The ground-state spin of Mn₁₂ as an elongated pentagonal bipyramid

Sites 1…5, 12 are Mn³⁺ (s = 2); sites 6…11 are Mn⁴⁺ (s = 3/2). H = Σ J Sᵢ·Sⱼ over 25 bonds (model values, cm⁻¹):
J = 30 on 1–6, 1–11, 2–7, 2–11, 3–8, 3–11, 4–9, 4–11, 5–10, 5–11, 6–12, 7–12, 8–12, 9–12, 10–12
J = 20 on 6–7, 6–10, 7–8, 8–9, 9–10
J = 4 on 1–2, 1–5, 2–3, 3–4, 4–5
Without diagonalizing, which total spin from 0 to 21 has the least energy E(S)? M is the total Sᶻ.

Bounds are rounded outwards (lower ones down, upper ones up). Differences and the percentage come from the printed bounds.

Lieb–Mattis fails on the loop 1–2–11–1, with its 3 antiferromagnetic bonds. A best collinear state turns 6…11 down and frustrates 10 bonds, for an energy −1655 + 2×305 = −1045 and |M| = 3. A matrix-product state certifies E(3) ≤ −1319. Any sector with a lower bound above that is out.

Split H − 125M into solvable pieces, whose minima add up to a lower bound. S(A) sums the spins on the sites A, and a ⊗ b → c gives the sizes of two spins and of their sum. M′ is a piece's own M:
  30 S₁·S₆ − 75M′ is least at 2 ⊗ 3/2 → 3/2: 30×(−3) − 75×(3/2) = −405/2; likewise S₂·S₇, S₃·S₈, S₄·S₉ and S₅·S₁₀
  (5/2) S₆·S(7,10) is least at 3/2 ⊗ 3 → 3/2: (5/2)×(−6) = −15; likewise S₇·S(6,8), S₈·S(7,9), S₉·S(8,10) and S₁₀·S(6,9)
  (22/7) S₁₁·S(1,2) − 11M′ is least at 3/2 ⊗ 4 → 5/2: (22/7)×(−15/2) − 11×(5/2) = −715/14; likewise S₁₁·S(1,5), S₁₁·S(2,3), S₁₁·S(3,4) and S₁₁·S(4,5)
  (110/7) S₁₁·S(1…5) is least at 3/2 ⊗ 10 → 17/2: (110/7)×(−33/2) = −1815/7
  2 S(1,2,11)² − 14M′ is least at spin 5/2: 2×(35/4) − 14×(5/2) = −35/2; likewise S(1,5,11)², S(2,3,11)², S(3,4,11)² and S(4,5,11)²
  (15/2) S(6,7,12)² − 25M′ is least at spin 1: (15/2)×2 − 25×1 = −10; likewise S(6,10,12)², S(7,8,12)², S(8,9,12)² and S(9,10,12)²
Bonds in several pieces get their full J: 110/7 + 2×4 + 2×22/7 = 30 on 1–11; 15 + 2×5/2 = 20 on 6–7; 2×15 = 30 on 6–12 (and bonds equivalent by symmetry). The pieces' fields total 75 + 2×14 + 2×11 = 125 on 1…5; 75 + 2×25 = 125 on 6…10; 5×14 + 5×11 = 125 on 11; 5×25 = 125 on 12. Subtract the squares' s(s+1) terms, 2655/4. The sum is −5×405/2 − 5×15 − 5×715/14 − 1815/7 − 5×35/2 − 5×10 − 2655/4 = −67295/28, so at M = S, E(S) ≥ −67295/28 + 125S. That reaches −1319 at S ≈ 8.68, and excludes S ≥ 9.

A moment bound minimizes ⟨H⟩ requiring only ⟨O†O⟩ ≥ 0 for spin polynomials O of a given degree (at degree 3, scalars and vectors on connected sites), and that S² acts as S(S+1) in the moments used. Optimality adds two facts about a sector's lowest state: ⟨[H, Sᵢ·Sⱼ×Sₖ]⟩ = 0, and ⟨[O, [H, O]]⟩ ≥ 0 for O = Σ c Sᵢ·Sⱼ. Certified bounds on E(S) (costs are for S = 3), with a dash where one wasn't run:
S | multiplets | degree 1 (12 moments, <0.1 s) ≥ | degree 2 (275, 0.2 s) ≥ | + optimality (275, 0.5 s) ≥ | + degree 3 (2279, 8 s) ≥ | trial ≤
0 | 136,215 | −1565.8 | −1242.0 | – | – | –
1 | 390,105 | −1636.9 | −1281.4 | – | – | –
2 | 592,375 | −1676.0 | −1314.2 | −1311.0 | −1296.9 | −1287.5
3 | 720,791 | −1699.8 | −1339.0 | −1335.6 | −1323.5 | −1319.0
4 | 767,766 | −1704.3 | −1330.4 | −1324.5 | −1310.6 | −1297.7
5 | 740,276 | −1687.6 | −1298.5 | – | – | –
6 | 656,311 | −1650.4 | −1247.4 | – | – | –
7 | 539,295 | −1594.2 | −1177.7 | – | – | –
8 | 412,311 | −1519.9 | −1092.1 | – | – | –
The spins not listed are already excluded.

Degree 1 removes none; degree 2 removes S = 0, 1, 2 and 5 to 8; optimality removes none; degree 3 removes S = 4. E(3) is enclosed to 4.5 cm⁻¹ (0.34% of 1319). So the ground state has S = 3, as the collinear state suggests. The lowest level of another spin lies between −1310.6 + 1319 = 8.4 and −1297.7 + 1323.5 = 25.8 cm⁻¹ higher.

Uncertified mean ⟨Sᶻᵢ⟩ at M = S = 3 in the last relaxation (trial state in brackets): 1.35 (1.38) on {1…5}, −0.82 (−0.85) on {6…10}, −1.12 (−1.12) on {11}, 1.47 (1.48) on {12}. Over all sites they add up to M, apart from rounding.